Weighted clusters for the spin-1/2 Heisenberg model in a field on the bond-decorated body-centred cubic lattice, h = 2

Spins 1/2 sit on the infinite body-centred cubic lattice with an extra site on every bond. Its 3D cell has five sites (A, B1 to B4), and B1(0,0,−1) is B1 shifted by (0,0,−1) cells. Each cell's eight bonds are equivalent, with J = 1: A–B1, A–B1(0,0,−1), A–B2, A–B2(1,0,0), A–B3, A–B3(−1,−1,−1), A–B4, A–B4(0,1,0).
H = Σ J Sᵢ·Sⱼ − h Σ Sᶻᵢ counts each bond once, with h = 2 and ħ = 1. Bound the ground-state energy per site, e.

Bounds are rounded outwards (lower ones down, upper ones up), and a tiny safety margin can shift even round values. Gaps and percentages come from the printed numbers.

Let c be the mean of ⟨S·S⟩ over the bonds and m(A), m(B) those of ⟨Sᶻ⟩ over each letter's sites. Then e = 1.6 c − 0.4 m(A) − 1.6 m(B). Let each bond take the field 0.25 |J| from an A site and |J| from a B site. One bond splits by its total Sᶻ, with levels −0.875, 0.375, −0.375, 0.875. Term by term, e ≥ −(8/5) × 0.875 = −1.4000.

Any state bounds e from above. These repeat a unit along the given cell vectors, perhaps with commuting or disjoint gates on top, so that interval arithmetic can evaluate them on the infinite lattice.
optimized unit | repeated by | e ≤
five unentangled spins | (1,0,0) (0,1,0) (0,0,1) | −1 + 10⁻⁶
five spins with 8 commuting gates exp(−iθSᶻSᶻ), one a bond, in local axes | (1,0,0) (0,1,0) (0,0,1) | −1.0856
one 15-site cluster | (1,1,−1) (1,0,1) (0,1,1) | −1.0548
one 10-site cluster joined by two 4-site gates | (1,1,2) (1,0,0) (0,1,0) | −1.0852

For Anderson's cluster bound, spread one cell's total couplings, 8 for c, −2 for m(A) and −8 for m(B), over the matching terms in a cluster, to make an operator W. Averaged over its symmetry copies, ⟨W⟩ = 5e in the ground state, so e ≥ λ/5 for its lowest eigenvalue λ. The weights can be tuned, and other terms added with weights that cancel over equivalent places, since neither changes that average. These are six of 44 clusters tried with tuned weights, each the best trade-off of bound and simplicity in its size range, except II, picked as a weaker contrast:
I, a bond with two of its eight neighbours and one further site: A, B1, A(0,0,1), B1(0,0,−1), A(0,0,−1)
II, A with four of its eight neighbours: A, B1(0,0,−1), B2, B3, B4
III, A with five of its eight neighbours and one further site: A, B1(0,0,−1), B1, B2, B3, B4, A(0,0,−1)
IV, A with seven of its eight neighbours and one further site: A, B1(0,0,−1), B2, B3, B4, B2(1,0,0), B4(0,1,0), B3(−1,−1,−1), A(0,0,−1)
V, A with its eight neighbours and two further sites: A, B1(0,0,−1), B1, B2, B3, B4, B2(1,0,0), B4(0,1,0), B3(−1,−1,−1), A(0,0,1), A(0,0,−1)
VI, A with its eight neighbours and four further sites: A, B1(0,0,−1), B1, B2, B3, B4, B2(1,0,0), B4(0,1,0), B3(−1,−1,−1), A(0,0,1), A(−1,0,0), A(0,−1,0), A(1,1,1)

The table has certified lower bounds on e, with the number of free weights in brackets. The gap is from a row's best bound to the best trial state's energy, relative to that energy's magnitude, 1.0856.
cluster | sites | bonds | equal weights | tuned weights | added pair terms | added three-site terms | gap | seconds
I | 5 | 4 | −1.1542 | −1.1475 (2) | −1.1475 (4) | −1.1474 (5) | 5.7% | 0.2
II | 5 | 4 | −1.2001 | none free | none free | none free | 11% | <0.1
III | 7 | 6 | −1.1875 | −1.1233 (6) | −1.1228 (14) | −1.1228 (24) | 3.4% | 0.6
IV | 9 | 8 | −1.1989 | −1.1070 (6) | −1.1067 (18) | −1.1067 (55) | 1.9% | 0.8
V | 11 | 10 | −1.1823 | −1.0979 (4) | −1.0959 (14) | −1.0957 (44) | 0.93% | 5
VI | 13 | 12 | −1.1401 | −1.0953 (10) | −1.0933 (44) | not run | 0.71% | 8
On VI, tuned weights close 82% of the gap from −1.1401 and added pair terms 3.7%.

Number the sites of V from 1 to 11. Each row's terms share its weight evenly.
for | terms | equal weight | mean in a ground state of that W | tuned weight
c | 1–2, 1–3 | 1.6 | −0.325 | 3
c | 1–4, 1–5, 1–6, 1–7, 1–8, 1–9 | 4.8 | −0.308 | 3.1
c | 2–11, 3–10 | 1.6 | 0.240 | 1.9
m(A) | 1 | −2/3 | −0.399 | −1
m(A) | 10, 11 | −4/3 | 0.500 | −1
m(B) | 2, 3 | −2 | 0.485 | −7.7
m(B) | 4, 5, 6, 7, 8, 9 | −6 | 0.488 | −0.3
Equal weights let c be −0.325 on 1–2 but 0.240 on the equivalent 2–11. Tuning gives these two terms the weights 1.5 and 0.95, and both means become −0.311 in a mixture of the tuned W's lowest states. For total Sᶻ = 1/2, 3/2, 5/2, 7/2, 9/2, W's lowest levels are −5.2641, −5.3824, −5.4903, −5.4811, −5.4539, and no other sector goes below the least of them. With these rounded weights, interval Cholesky factorization proves W ≥ −5.4904, so e ≥ −1.0981. The table's −1.0979 comes from a separate certificate, with the weights tuned to seven decimals.

That optimum still tells apart operators that the lattice makes equivalent. Added terms equalize the set below, the best of up to four tried, using one of the ten further free weights.
added terms | mean beforehand | weight
SˣSˣ + SʸSʸ on 2–3 | 0.018 | −1.119
SˣSˣ + SʸSʸ on 4–7, 5–9, 6–8 | 0.029 | 1.119
The seven earlier weights are now 2.836, 3.132, 2.032, −0.922, −1.078, −8.449, 0.449. With this rounding, W ≥ −5.4798, so e ≥ −1.0960, a gain of 0.0021. The table's −1.0959 comes from a separate certificate, with all 14 free weights tuned to seven decimals.

The best lower bound is the table's entry for VI with added pair terms, whose certificate isn't printed. So −1.0933 ≤ e ≤ −1.0856, which is 0.0856 to 0.0933 below the unentangled state's −1. Diagonalizing 10 sites with periods (1,1,0) (1,0,1) (0,1,1) gives an uncertified −1.1000, which the lower bound rules out for the infinite lattice.
uncertified mean | optimum of cluster VI | best trial state | difference × coefficient in e
c | −0.3085 | −0.3048 | 0.0059
m(A) | −0.3928 | −0.4217 | 0.0116
m(B) | 0.4731 | 0.4792 | −0.0098
The last column adds up to 0.0077, which is cluster VI's gap.

Retuning cluster V, without added terms, at other values of h gives these bounds, beside its uncertified means:
h | e ≥ | c | m(A) | m(B)
0.5 | −0.6487 | −0.31 | −0.38 | 0.47
1 | −0.7983 | −0.31 | −0.38 | 0.47
1.5 | −0.9481 | −0.31 | −0.38 | 0.47
2.5 | −1.2478 | −0.31 | −0.38 | 0.47
3 | −1.3978 | −0.31 | −0.38 | 0.47
4 | −1.7068 | −0.19 | −0.12 | 0.47
Used as a trial state at another h, the original ground state has energy e + (−0.2 m(A) − 0.8 m(B))(h − 2), which can't be below that row's bound. Since e ≤ −1.0856, h = 4 gives 0.2 m(A) + 0.8 m(B) ≤ (−1.7068 + 1.0856)/(−2) ≤ 0.311 and h = 0.5 gives 0.2 m(A) + 0.8 m(B) ≥ (−0.6487 + 1.0856)/1.5 ≥ 0.291.